Two-dimensional H in a cavity of radius 3 and in an electric field of 0.5, odd in x: a lower bound from the local energy, built term by term

An electron moves in the xz plane at distance r from a nucleus of charge 1 fixed at the origin. An electric field of 0.5 is parallel to z. A hard wall confines it to r ≤ 3. E is the lowest level that is odd in x. In atomic units
  H = −∇²/2 + V, with V = z/2 − 1/r.
A large variational calculation gives E ≈ −0.107932 (computed). The task is to prove a lower bound without a basis set.

The configurations are |z| ≤ r with r ≤ 3. The lowest state is unique and has no nodes beyond those that its symmetry forces, so it is χ times a function of r and z, where χ = x. As ∇²χ = 0, ∇²(χf) = χΔf, where Δf = ∇²f + 2∇χ·∇f/χ. Then
  |∇r|² = 1, |∇z|² = 1, ∇r·∇z = z/r, Δr = 3/r, Δz = 0.

The local energy of φ = χ exp(−S) is
  W = Hφ/φ = V + ΔS/2 − |∇S|²/2.
For any state ψ of this form, integration by parts gives ⟨ψ|H − W|ψ⟩ = ∫|∇ψ − ψ∇φ/φ|²/2 ≥ 0, so E ≥ inf W (Barta's inequality). Here S must be finite inside the region. It may have cusps, but no kink across a line, which would add a delta function to W. W is concave in the coefficients of S, so optimizing them is a convex problem with one constraint for each configuration, and only a few constraints are active. Adding a multiple of f to S changes W at the rate Δf/2 − ∇S·∇f. It can raise the best bound by at most its coefficient times the sum of these rates, weighted by the active constraints' Lagrange multipliers. Limits are for ε → 0⁺. Where W diverges, the constraint is that its leading coefficient is not negative, and the rates are those of that coefficient. The rates use the printed coefficients. Multipliers and optimized values are only computed. The multipliers add up to 1, apart from those where W diverges, and negligible ones are left out. “Proved” means that W ≥ the bound, with its denominators cleared, was verified rigorously for all configurations by Bernstein subdivision. Proved bounds are rounded down, and the gaps and their percentages come from the bounds and E as printed.

Start with S = αr + βz + γ ln(3 − r), for which
  W = (3α − 2)/(2r) − β²/2 + z/2 − 3γ/(2r(3 − r)) − γ/(2(3 − r)²) − (α − γ/(3 − r))²/2 − βz(α − γ/(3 − r))/r.
With γ = −0.84, β = 0.66 and α = 0.485, E ≥ −0.33 is proved, which leaves a gap of 0.22 to the computed E.
At the optimum, the active constraints are:
  (1) r = 1.88, z = −1.88 (along −z): multiplier 0.83
  (2) r = 0.6, z = 0.6 (along +z): multiplier 0.1
  (3) r = 2.74, z = 2.74 (along +z): multiplier 0.07
Constraint (1) lies on z = −r, where
  W = (3α − 2)/(2r) − r/2 − 3γ/(2r(3 − r)) − γ/(2(3 − r)²) − (α − β − γ/(3 − r))²/2.

Each new term comes from a scan of simple ones, with constants sized from the variational wave function. Every candidate in turn is added, with all the coefficients roughly optimized, and one is picked by how much of the gap it closes, with a penalty for a long Δf. The other candidates shown are sampled afterwards, favouring those that gain, but leaving out any that beat it or nearly tie. Pairs of the candidates shown are tried too, though some may be skipped. A pair is kept only if it looks clearly better than those tried that include the term picked and have no tiny coefficient. The search also tries dropping a term that it added earlier, or changing any constant in it. These tries are reported only when they are adopted.

Round 1. About 35 candidates are tried for a term δf, including these:
  f = z/(5 + r)², Δf = 6z/(5 + r)⁴ − 10z/(r(5 + r)³).
  f = r³, Δf = 15r.
  f = z²/(3 + r²), Δf = 2/(3 + r²) − 16z²/(3 + r²)² + 8r²z²/(3 + r²)³.
  f = r²z, Δf = 12z.
  f = z², Δf = 2.
  f = r³z, Δf = 21rz.
With all the coefficients optimized again:
  f | rates at (1), (2), (3) | weighted sum | best δ | bound
  z/(5 + r)² | 0.018, −0.064, −0.030 | 0.0064 | 2.1 | −0.311
  r³ | 8.0, 2.9, −78 | 1.5 | 0.0072 | −0.314
  z²/(3 + r²) | −0.48, −0.42, −0.91 | −0.50 | −0.32 | −0.252
  r²z | −5.2, 2.0, −82 | −9.9 | −0.012 | −0.255
  z² | −1.2, −0.79, −23 | −2.7 | −0.037 | −0.261
  r³z | −22, 2.5, −280 | −38 | −0.0048 | −0.214
Keep r³z, so that S = αr + βz + γ ln(3 − r) + δr³z.
With δ = −0.005, γ = −1, β = 0.6 and α = 0.44, E ≥ −0.217 is proved, which leaves a gap of 0.11.
At the optimum, the active constraints are:
  (1) r = 2.15, z = −2.15 (along −z): multiplier 0.5496
  (2) r = 0.7, z = 0.7 (along +z): multiplier 0.45
  (3) r = 2.97, z = 2.97 (along +z): multiplier 0.0004
Constraint (2) lies on z = r, where
  W = (3α − 2)/(2r) + r/2 + 21δr²/2 − 3γ/(2r(3 − r)) − γ/(2(3 − r)²) − (α + β + 4δr³ − γ/(3 − r))²/2.

Round 2. About 35 candidates are tried for a term ηf, including these:
  f = ln(3 + r + z), Δf = 3/(r(3 + r + z)) − 2/(3 + r + z)² − 2z/(r(3 + r + z)²).
  f = z³/(5 + r)², Δf = 6z/(5 + r)² − 18z³/(r(5 + r)³) + 6z³/(5 + r)⁴.
  f = z²/(1 + r²), Δf = 2/(1 + r²) − 16z²/(1 + r²)² + 8r²z²/(1 + r²)³.
  f = z/(2 + r)², Δf = 6z/(2 + r)⁴ − 10z/(r(2 + r)³).
  f = ln(0.3 + r + z), Δf = 3/(r(0.3 + r + z)) − 2/(0.3 + r + z)² − 2z/(r(0.3 + r + z)²).
  f = z³/r², Δf = 6z/r² − 12z³/r⁴.
  f = rz, Δf = 5z/r.
With all the coefficients optimized again:
  f | rates at (1), (2), (3) | weighted sum | best η | bound
  ln(3 + r + z) | 0.23, −0.28, −7.5 | −0.0026 | −0.73 | −0.213
  z³/(5 + r)² | 0.24, −0.019, −11 | 0.12 | 0.48 | −0.198
  z²/(1 + r²) | −0.68, −1.7, −2.4 | −1.1 | −0.096 | −0.166
  z/(2 + r)² | 0.046, −0.31, 0.24 | −0.11 | −1.1 | −0.142
  ln(0.3 + r + z) | 2.3, −1.2, −11 | 0.72 | 0.0037 | −0.213
  z³/r² | 2.6, −5.8, −35 | −1.2 | −0.013 | −0.203
  rz | 2.7, 0.44, −200 | 1.6 | 0.066 | −0.149
Keep z/(2 + r)², so that S = αr + βz + γ ln(3 − r) + δr³z + ηz/(2 + r)².
With η = −1, δ = −0.0076, γ = −0.995, β = 0.704 and α = 0.418, E ≥ −0.143 is proved, which leaves a gap of 0.035.
At the optimum, the active constraints are:
  (1) r = 1.57, z = −1.57 (along −z): multiplier 0.44
  (2) r = 1.15, z = 1.15 (along +z): multiplier 0.28
  (3) r = 1.73, z = −1.24 (at 136° to +z): multiplier 0.26
  (4) r = 2.83, z = −2.83 (along −z): multiplier 0.02

Round 3. About 30 candidates are tried for a term ζf, including these:
  f = rz.
  f = r², Δf = 8.
  f = r² − z², Δf = 6.
  f = r³.
With all the coefficients optimized again:
  f | rates at (1), (2), (3), (4) | weighted sum | best ζ | bound
  rz | −0.814, −1.15, −0.273, 32.9 | −0.093 | −0.044 | −0.138
  r² | 2.3, 0.35, 1.2, −31 | 0.80 | 0.024 | −0.125
  r² − z² | 3, 3, 0.92, 3 | 2.5 | 0.018 | −0.135
  r³ | 7.8, 2.3, 5.7, −130 | 3.0 | 0.0057 | −0.130
Keep r², so that S = αr + βz + γ ln(3 − r) + δr³z + ηz/(2 + r)² + ζr².
With ζ = 0.024, η = −0.96, δ = −0.0068, γ = −0.999, β = 0.709 and α = 0.344, E ≥ −0.1258 is proved, which leaves a gap of 0.018.
At the optimum, the active constraints are:
  (1) r = 2, z = −1.07 (at 122° to +z): multiplier 0.591
  (2) r = 1.47, z = −1.47 (along −z): multiplier 0.19
  (3) r = 1.05, z = 1.05 (along +z): multiplier 0.18
  (4) r = 0.22, z = −0.22 (along −z): multiplier 0.03
  (5) r = 2.87, z = −2.87 (along −z): multiplier 0.009

Round 4. About 30 candidates are tried for a term κf, including these:
  f = 1/(2 + r − z), Δf = −3/(r(2 + r − z)²) + 4/(2 + r − z)³ − 4z/(r(2 + r − z)³).
  f = r²z.
  f = z²/r, Δf = 2/r − 5z²/r³.
  f = z/(0.5 + r)², Δf = 6z/(0.5 + r)⁴ − 10z/(r(0.5 + r)³).
  f = z³/r².
With all the coefficients optimized again:
  f | rates at (1), (2), (3), (4), (5) | weighted sum | best κ | bound
  1/(2 + r − z) | 0.048, 0.029, −0.36, −0.82, 0.27 | −0.053 | −0.38 | −0.1187
  r²z | −0.57, −5.9, 1.2, −1.3, 180 | 0.34 | 0.0030 | −0.1246
  z²/r | 0.26, −1.5, −3.0, −7.0, −8.6 | −0.96 | −0.0044 | −0.1231
  z/(0.5 + r)² | −0.039, 0.30, −0.57, 11, −0.44 | 0.26 | 0.011 | −0.1234
  z³/r² | −0.53, 2.5, −4.4, 14, 9.1 | −0.13 | no gain (meaning under about 1% of what is left to gain)
Keep 1/(2 + r − z), so that S = αr + βz + γ ln(3 − r) + δr³z + ηz/(2 + r)² + ζr² + κ/(2 + r − z).
With κ = −0.4, ζ = 0.039, η = −0.44, δ = −0.0066, γ = −0.998, β = 0.7 and α = 0.252, E ≥ −0.1189 is proved, which leaves a gap of 0.011.
At the optimum, the active constraints are:
  (1) r = 1.79, z = −0.81 (at 117° to +z): multiplier 0.86
  (2) r = 0.76, z = 0.15 (at 79° to +z): multiplier 0.08
  (3) r = 2.79, z = −1.85 (at 132° to +z): multiplier 0.03
  (4) r = 0.22, z = −0.22 (along −z): multiplier 0.03

Round 5. About 25 candidates are tried for a term νf, including these:
  f = ln(3 + r²), Δf = 8/(3 + r²) − 4r²/(3 + r²)².
  f = z²/(1 + r²).
  f = z³/(2 + r)², Δf = 6z/(2 + r)² − 18z³/(r(2 + r)³) + 6z³/(2 + r)⁴.
  f = z²/r.
  f = z²/(10 + r²), Δf = 2/(10 + r²) − 16z²/(10 + r²)² + 8r²z²/(10 + r²)³.
With all the coefficients optimized again:
  f | rates at (1), (2), (3), (4) | weighted sum | best ν | bound
  ln(3 + r²) | −0.097, 0.63, −2.4, 1.3 | −0.066 | −0.053 | −0.1161
  z²/(1 + r²) | 0.20, 0.45, −0.12, 0.56 | 0.22 | 0.012 | −0.1163
  z³/(2 + r)² | −0.15, 0.051, 0.71, −0.092 | −0.11 | −0.030 | −0.1162
  z²/r | 0.51, 0.93, −1.9, −7.0 | 0.25 | 0.011 | −0.1164
  z²/(10 + r²) | 0.067, 0.072, −0.35, 0.090 | 0.056 | 0.097 | −0.1140
Keep z²/(10 + r²), so that S = αr + βz + γ ln(3 − r) + δr³z + ηz/(2 + r)² + ζr² + κ/(2 + r − z) + νz²/(10 + r²).
With ν = 0.1, κ = −0.5, ζ = 0.043, η = −0.45, δ = −0.0065, γ = −0.9953, β = 0.718 and α = 0.2387, E ≥ −0.1143 is proved, which leaves a gap of 0.0064.
At the optimum, the active constraints are:
  (1) r = 1.88, z = −0.84 (at 117° to +z): multiplier 0.31
  (2) r = 1.05, z = 0.22 (at 78° to +z): multiplier 0.3
  (3) r = 1.52, z = −1.52 (along −z): multiplier 0.27
  (4) r = 2.64, z = −1.22 (at 118° to +z): multiplier 0.1
  (5) r = 0.3, z = −0.3 (along −z): multiplier 0.02

Round 6. About 25 candidates are tried for a term τf, including these:
  f = r²z.
  f = z³/r².
  f = z³/(0.5 + r)², Δf = 6z/(0.5 + r)² − 18z³/(r(0.5 + r)³) + 6z³/(0.5 + r)⁴.
  f = ln(1 + r²), Δf = 8/(1 + r²) − 4r²/(1 + r²)².
  f = z³, Δf = 6z.
With all the coefficients optimized again:
  f | rates at (1), (2), (3), (4), (5) | weighted sum | best τ | bound
  r²z | −1.6, −0.030, −5.8, 20, −1.8 | −0.11 | no gain
  z³/r² | −0.62, 0.46, 2.5, −0.27, 10 | 0.79 | 0.0031 | −0.1127
  z³/(0.5 + r)² | −0.39, 0.21, 1.2, −0.13, 0.020 | 0.25 | 0.0083 | −0.1130
  ln(1 + r²) | −0.36, 0.37, 0.35, −1.8, 3.4 | −0.018 | −0.0070 | −0.1139
  z³ | −2.5, 0.54, −1.2, 0.90, −0.86 | −0.86 | −0.00026 | −0.1138
Keep z³/r², so that S = αr + βz + γ ln(3 − r) + δr³z + ηz/(2 + r)² + ζr² + κ/(2 + r − z) + νz²/(10 + r²) + τz³/r².
With τ = 0.003, ν = 0.16, κ = −0.6, ζ = 0.046, η = −0.44, δ = −0.00651, γ = −0.9934, β = 0.7294 and α = 0.224, E ≥ −0.113 is proved, which leaves a gap of 0.0051.

In all, S = 0.224r + 0.7294z − 0.9934 ln(3 − r) − 0.00651r³z − 0.44z/(2 + r)² + 0.046r² − 0.6/(2 + r − z) + 0.16z²/(10 + r²) + 0.003z³/r²
gives E ≥ −0.113. The gap is 2.3% of the first one. Optimized, all the terms give −0.1127, and leaving out one that was added earlier would give:
  without r³z: −0.208
  without z/(2 + r)²: −0.1203
  without r²: −0.137
  without 1/(2 + r − z): −0.1239
  without z²/(10 + r²): −0.1185